Order of two Bloch levels at Y in an orthorhombic lattice with space group P222₁

A particle in the infinite continuum has H = −∇² + V, with

V = −0.6 C₁ − 0.8 C₂ + 0.8 C₃ − 0.5 C₄
C₁ = cos x
C₂ = sin x cos z
C₃ = sin y sin z
C₄ = cos x cos y

The coordinates are the phases bᵢ·r of the cell's reciprocal basis, so ∇² = ∂x² + 1.5∂y² + 0.5∂z², with energies in units of ħ²b₁²/2m. Reciprocal vectors G = (h, j, l) have integer entries, and |G|² = h² + 1.5j² + 0.5l².

At Bloch vector k = (0, 1/2, 0), sector A is even under (x, y, z) → (−x, −y, z + π) and (−x, y, −z + π). Sector B is even under (−x, y, −z + π), and odd under (−x, −y, z + π). Bound their lowest levels, E_A and E_B, and Δ = E_B − E_A.

Bounds are rounded outwards (lower ones down, upper ones up), and each term in a sum's upper bound is rounded up. Percentages, and bounds on Δ for this V, come from the printed numbers.

Term by term V ≥ −(0.6×1 + 0.8×1 + 0.8×1 + 0.5×1) = −2.7, and subdividing the cell proves V ≥ v = −1.55.

Sector A has symmetrized waves of kinetic energy 0.375, 0.875, 1.375, …, of which six are needed.

function | kinetic energy t | mean square
f₁ = cos(y/2) | 0.375 | 1/2
f₂ = sin(y/2) sin z | 0.875 | 1/4
f₃ = cos x cos(y/2) | 1.375 | 1/4
f₄ = sin x cos(y/2) cos z | 1.875 | 1/8
f₅ = sin(3y/2) sin z | 3.875 | 1/4
f₆ = cos x cos(3y/2) | 4.375 | 1/4

C₁f₁ = f₃
C₂f₁ = f₄
C₃f₁ = (1/2) f₂ + (1/2) f₅
C₄f₁ = (1/2) f₃ + (1/2) f₆
Vf₁ = 0.4 f₂ − 0.85 f₃ − 0.8 f₄ + 0.4 f₅ − 0.25 f₆

So f₁ has energy θ = 0.375, and squared couplings (after normalization) w₂ = 0.4²/2 = 0.08, w₃ = 0.85²/2 = 0.36125, w₄ = 0.8²/4 = 0.16, w₅ = 0.4²/2 = 0.08 and w₆ = 0.25²/2 = 0.03125. Orthogonal to f₁, H ≥ t + v ≥ 0.875 − 1.55 = −0.675. By the Schur complement, any E below −0.675 with Σ w/(t + v − E) ≤ θ − E is a lower bound. At E = −0.84 the sum is 0.08/0.165 + 0.36125/0.665 + 0.16/1.165 + 0.08/3.165 + 0.03125/3.665 ≤ 0.485 + 0.544 + 0.138 + 0.026 + 0.009 = 1.202, and θ − E = 1.215, so E_A ≥ −0.84. Temple's inequality gives nothing from f₁, since −0.675, the bound on the sector's second level, doesn't exceed θ. V averages 0 in f₃, so f₁ + u f₃ has energy (0.375 − 0.85 u + 0.6875 u²)/(1 + 0.5 u²), and u = 0.66 gives E_A ≤ 0.10.

Sector B starts at t = 0.375, 0.875, 1.375, …, of which six are needed.

function | t | mean square
g₁ = sin(y/2) | 0.375 | 1/2
g₂ = cos(y/2) sin z | 0.875 | 1/4
g₃ = cos x sin(y/2) | 1.375 | 1/4
g₄ = sin x sin(y/2) cos z | 1.875 | 1/8
g₅ = cos(3y/2) sin z | 3.875 | 1/4
g₆ = cos x sin(3y/2) | 4.375 | 1/4

C₁g₁ = g₃
C₂g₁ = g₄
C₃g₁ = (1/2) g₂ − (1/2) g₅
C₄g₁ = −(1/2) g₃ + (1/2) g₆
Vg₁ = 0.4 g₂ − 0.35 g₃ − 0.8 g₄ − 0.4 g₅ − 0.25 g₆

Here θ = 0.375, and w₂ = 0.4²/2 = 0.08, w₃ = 0.35²/2 = 0.06125, w₄ = 0.8²/4 = 0.16, w₅ = 0.4²/2 = 0.08 and w₆ = 0.25²/2 = 0.03125. E must stay below 0.875 − 1.55 = −0.675. At E = −0.77 the sum is 0.08/0.095 + 0.06125/0.595 + 0.16/1.095 + 0.08/3.095 + 0.03125/3.595 ≤ 0.843 + 0.103 + 0.147 + 0.026 + 0.009 = 1.128, and θ − E = 1.145, so E_B ≥ −0.77. Temple fails, as −0.675 ≤ θ. V averages 0 in g₂, so g₁ + u g₂ has energy (0.375 + 0.4 u + 0.4375 u²)/(1 + 0.5 u²), and u = −0.64 gives E_B ≤ 0.25.

So far −0.87 ≤ Δ ≤ 1.09, which leaves the order open. Now let P project on a sector's n functions of least kinetic energy, listed above or not. Ritz's upper bound ignores the rest. Schur's lower bound keeps the couplings to them, but lowers V to −1.55 among them. Aronszajn's lowers W = V + 1.55 ≥ 0 to WP(PWP)⁻¹PW, and also bounds the second level, which Temple's inequality needs.

sector | n | Ritz (upper) | Schur | Aronszajn | Temple | (upper − best lower)/splitting | time
A | 1 | 0.38 | −0.84 | −0.71 | no bound | 762% | 4 ms
A | 3 | 0.02 | −0.30 | −0.24 | −1.29 | 182% | 5 ms
A | 9 | −0.068 | −0.125 | −0.120 | −0.262 | 36% | 5 ms
A | 20 | −0.1060 | −0.1084 | −0.1083 | −0.1210 | 1.6% | 6 ms
A | 45 | −0.107852 | −0.107909 | −0.107908 | −0.108526 | 0.039% | 9 ms
A | 102 | −0.10790265 | −0.10790278 | −0.10790278 | −0.10790524 | 9.1×10⁻⁵% | 26 ms
B | 1 | 0.38 | −0.77 | −0.71 | no bound | 762% | 5 ms
B | 3 | 0.21 | −0.28 | −0.16 | no bound | 259% | 3 ms
B | 9 | 0.065 | 0.019 | 0.023 | −0.157 | 29% | 4 ms
B | 20 | 0.0377 | 0.0345 | 0.0347 | 0.0100 | 2.1% | 5 ms
B | 45 | 0.035241 | 0.035207 | 0.035208 | 0.034635 | 0.023% | 7 ms
B | 102 | 0.03521149 | 0.03521136 | 0.03521136 | 0.03520761 | 9.1×10⁻⁵% | 24 ms

Hence 0.14311401 ≤ Δ ≤ 0.14311427, and A is lower. Among all the levels at this k (uncertified), E_A is band 1 and E_B is band 2.

First-order perturbation theory gives Δ = 0, missing the splitting. Second order gives 0.375 − 0.08/0.5 − 0.36125/1 − 0.16/1.5 − 0.08/3.5 − 0.03125/4 ≈ −0.284 for A, which is provably too low, by about 123% of |Δ|. For B it gives 0.375 − 0.08/0.5 − 0.06125/1 − 0.16/1.5 − 0.08/3.5 − 0.03125/4 ≈ 0.016, which is provably too low, by about 13% of |Δ|.

By Hellmann–Feynman, ⟨C⟩ is a level's slope in that term's amplitude. Every term has mean 0 in f₁ and g₁. The means in the converged states are uncertified, and the last column is proved.

term | mean in state A | in state B | Δ without the term
C₁ | 0.52 | 0.37 | [−0.000001, 0.000001]
C₂ | 0.17 | 0.17 | [0.143, 0.144]
C₃ | −0.26 | −0.37 | [0.212, 0.213]
C₄ | 0.25 | −0.02 | [−0.000001, 0.000001]